Ground state of a quantum tree with five Dirichlet ends

The wires are CD, EH, GO, IO of length 1; AB, BC, BE, EF, EG, GI, IJ, CO, JO, JO of length 2. On each, the Hamiltonian is −d²/dx². At an end marked O, ψ = 0. At the vertices A to J, ψ is continuous and its outgoing slopes add up to zero. Bound the lowest level λ₁.

Bounds are rounded outwards (lower ones down, upper ones up), and the tabulated energies are rounded up. Gaps come from the printed bounds.

The total length is 24, and cutting AB, CD, EF or EH would isolate a part from O, so rearrangement onto an interval with one free end gives λ₁ ≥ π²/2304 ≥ 0.00428.

The torsion function w solves −w″ = 1. Its vertex values, named after the vertices, obey Σ(own − neighbour's)/ℓ = Σℓ/2, summed over a vertex's wires, of lengths ℓ:

A − B = 2
−A + 3B − C − E = 6
−B + 4C − 2D = 5
−2C + 2D = 1
−B + 5E − F − G − 2H = 7
−E + F = 2
−E + 4G − I = 5
−2E + 2H = 1
−G + 4I − J = 5
−I + 3J = 6

So (A, B, C, D, E, F, G, H, I, J) = (5592, 5068, 3320, 3451, 4720, 5244, 1752, 4851, 978, 850)/262.

wire | ℓ | w, with x from the first end | maximum | ∫w | ∫w²
AB | 2 | 2796/131 − x²/2 | 21.344 at A | 41.354 | 855.8
BC | 2 | 2534/131 − 306x/131 − x²/2 | 19.34 at B | 32.682 | 541.5
BE | 2 | 2534/131 + 44x/131 − x²/2 | 19.40 at x = 44/131 | 38.025 | 723.3
CD | 1 | 1660/131 + x − x²/2 | 13.17 at D | 13.005 | 169.2
EF | 2 | 2360/131 + 2x − x²/2 | 20.02 at F | 38.697 | 749.4
EG | 2 | 2360/131 − 611x/131 − x²/2 | 18.02 at E | 25.369 | 343.2
EH | 1 | 2360/131 + x − x²/2 | 18.52 at H | 18.349 | 336.7
GI | 2 | 876/131 − 125x/262 − x²/2 | 6.687 at G | 11.087 | 63.0
IJ | 2 | 489/131 + 99x/131 − x²/2 | 4.018 at x = 99/131 | 7.644 | 29.3
CO | 2 | 1660/131 − 699x/131 − x²/2 | 12.67 at C | 13.338 | 115.8
GO | 1 | 876/131 − 1621x/262 − x²/2 | 6.687 at G | 3.427 | 15.5
IO | 1 | 489/131 − 847x/262 − x²/2 | 3.733 at I | 1.950 | 5.0
JO | 2 | 425/131 − 163x/262 − x²/2 | 3.244 at J | 3.911 | 9.4
JO | 2 | 425/131 − 163x/262 − x²/2 | 3.244 at J | 3.911 | 9.4

For a positive function, the least value of −w″/w is a lower bound (Barta), so λ₁ ≥ 1/max w ≥ 0.04685. As a trial state, w gives λ₁ ≤ ∫w/∫w² ≈ 252.75/3966.5, at most 0.06373.

A bound on λ₂ comes from the trace of the Green function. Between vertices it is the inverse R of the conductance matrix, and 131R has the lower triangle

A: 546
B: 284 284
C: 142 142 202
D: 142 142 202 333
E: 164 164 82 82 246
F: 164 164 82 82 246 508
G: 44 44 22 22 66 66 88
H: 164 164 82 82 246 246 66 377
I: 12 12 6 6 18 18 24 18 78
J: 4 4 2 2 6 6 8 6 26 96

Setting ψ = 0 at all vertices lowers no level, and reduces Σ1/λₙ by T = Σℓ(Rᵤᵤ + Rᵤᵥ + Rᵥᵥ)/3 = (2228 + 1256 + 1388 + 737 + 2000 + 800 + 869 + 380 + 400 + 404 + 88 + 78 + 192 + 192)/393 = 11012/393. It leaves the lowest levels π²/4 and π²/4. So 1/λ₁ ≤ T + 4/π², or λ₁ ≥ 0.03517, and 1/λ₂ ≤ T + 8/π² − 1/0.06373, or λ₂ ≥ 0.0761.

The energy of w is 252.75/3966.5 ≈ 0.06372, and its variance is 24/3966.5 − 0.06372² ≈ 0.00199. Temple's bound is 0.06372 − 0.00199/(0.0761 − 0.06372), which leaves nothing. Each further step solves −v″ = w and replaces w by v. The table gives its energy and variance, and Temple's bound both with λ₂ ≥ 0.0761 and with λ₂ ≥ 0.222, which an exact count of levels proves.

step | upper | variance | lower, with 0.0761 | with 0.222 | smaller gap/upper | time so far
1 | 0.063722 | 0.00199 | no bound | 0.05114 | 20% | <1 ms
2 | 0.059824 | 2.83×10⁻⁵ | 0.05808 | 0.05964 | 0.31% | 2 ms
3 | 0.0597473 | 5.73×10⁻⁷ | 0.0597122 | 0.0597437 | 0.0060% | 4 ms
4 | 0.059745655 | 1.283×10⁻⁸ | 0.059744870 | 0.059745575 | 0.00013% | 6 ms